Building the Kantorovich potential of three electrons on 8 sites of a square lattice

A finite lattice model has three electrons, at most one per site. The sites are A (0,0), B (1,0), C (2,0), D (3,0), E (1,1), F (2,1), G (3,1), H (3,2):

  A B C D
    E F G
        H

The gate-screened pair energy 120(1/r − 1/√(r² + 36)) is rounded to w = 100, 65, 41, 35, 24, 22, 20, 16 at squared distances r² = 1, 2, 4, 5, 8, 9, 10, 13. The mean occupations are ρ = A 0.95, B 0.6, C 0.35, D 0.2, E 0.4, F 0.25, G 0.15, H 0.1. A plan is a mixture of configurations (lists of occupied sites) with these means, and V is the least mean repulsion of any plan. No quantum state with these occupations has less.

The pair energies are
    B   C   D   E   F   G   H
A 100  41  22  65  35  20  16
B     100  41 100  65  35  24
C         100  65 100  65  35
D              35  65 100  41
E                 100  41  35
F                     100  65
G                         100

Given any potential u on the sites, call a configuration's repulsion minus its sum of u its net energy. If c is the lowest of the 56 net energies, averaging gives V ≥ c + Σ u_i ρ_i. Start from the Hartree potential Σ_{j≠i} w_ij ρ_j, rounded: u = A 118, B 202, C 183, D 130, E 186, F 182, G 134, H 95. The lowest is BEG, with c = 176 − 202 − 186 − 134 = −346, so V ≥ −346 + 472.85 = 126.85.

If every lowest configuration has at most k electrons in a set S, but ρ(S) > k, raising u on S by δ gains δ(ρ(S) − k), until a fuller configuration ties. Each step scans many sets for an S with a large gain. It lists the configurations that are lowest, then one that ties with them soonest and its present net energy.
1. S = A has ρ = 0.95 but gets none from BEG. ACE has 1 there, at 171 − 118 − 183 − 186 = −316, so δ = 30. Now u = (148, 202, 183, 130, 186, 182, 134, 95), c = −346, V ≥ 155.35.
2. S = ABH has ρ = 1.65 but gets 1 from ACE, BEG. ACH has 2 there, at 92 − 148 − 183 − 95 = −334, so δ = 12. Now u = (160, 214, 183, 130, 186, 182, 134, 107), c = −358, V ≥ 163.15.
3. S = ABCD has ρ = 2.1 but gets at most 2 from ACE, ACH, BEG. ABD has 3 there, at 163 − 160 − 214 − 130 = −341, so δ = 17. Now u = (177, 231, 200, 147, 186, 182, 134, 107), c = −392, V ≥ 164.85.
4. S = BEGH has ρ = 1.25 but gets 1 from ABD, ACE, ACH. BDE has 2 there, at 176 − 231 − 147 − 186 = −388, so δ = 4. Now u = (177, 235, 200, 147, 190, 182, 138, 111), c = −396, V ≥ 165.85.
5. S = ABEH has ρ = 2.05 but gets 2 from ABD, ACE, ACH, BDE. ABH has 3 there, at 140 − 177 − 235 − 111 = −383, so δ = 13. Now u = (190, 248, 200, 147, 203, 182, 138, 124), c = −422, V ≥ 166.5.
6. S = F has ρ = 0.25 but gets none from ABD, ABH, ACE, ACH, BDE. ABF has 1 there, at 200 − 190 − 248 − 182 = −420, so δ = 2. Now u = (190, 248, 200, 147, 203, 184, 138, 124), c = −422, V ≥ 167.
7. S = ADEFGH has ρ = 2.05 but gets 2 from ABD, ABF, ABH, ACE, ACH, BDE. ADE has 3 there, at 122 − 190 − 147 − 203 = −418, so δ = 4. Now u = (194, 248, 200, 151, 207, 188, 142, 128), c = −430, V ≥ 167.2.
8. S = G has ρ = 0.15 but gets none from ABD, ABF, ABH, ACE, ACH, ADE, BDE. ABG has 1 there, at 155 − 194 − 248 − 142 = −429, so δ = 1. Now u = (194, 248, 200, 151, 207, 188, 143, 128), c = −430, V ≥ 167.35.

The lowest configurations can now be mixed into ρ, and such a plan attains the bound:
probability | configuration | repulsion | sum of u
0.3 | ACE | 41 + 65 + 65 = 171 | 601
0.25 | ABF | 100 + 35 + 65 = 200 | 630
0.15 | ABG | 100 + 20 + 35 = 155 | 585
0.1 | ABD | 100 + 22 + 41 = 163 | 593
0.05 | ABH | 100 + 16 + 24 = 140 | 570
0.05 | ACH | 41 + 16 + 35 = 92 | 522
0.05 | ADE | 22 + 65 + 35 = 122 | 552
0.05 | BDE | 41 + 100 + 35 = 176 | 606
Hence V = 0.3·171 + 0.25·200 + 0.15·155 + 0.1·163 + 0.05·140 + 0.05·92 + 0.05·122 + 0.05·176 = 167.35, which is 69.2 below the mean field, Σ_{i<j} w_ij ρ_i ρ_j ≈ 236.55. Relative to that 69.2, the gap was 59% initially, 6.1% after step 2, 2.2% after step 4, 0.51% after step 6 and 0.22% after step 7.

A state with this density exceeds V by its mean net energy above c. The next configurations are BEH (6 above), BEG (8 above), BDH (9 above), AEG (12 above), BCH (13 above) and BDF (14 above). So any state with this density, quantum or classical, whose repulsion is at most 167.95 has at least 90% of its probability on the eight lowest ones.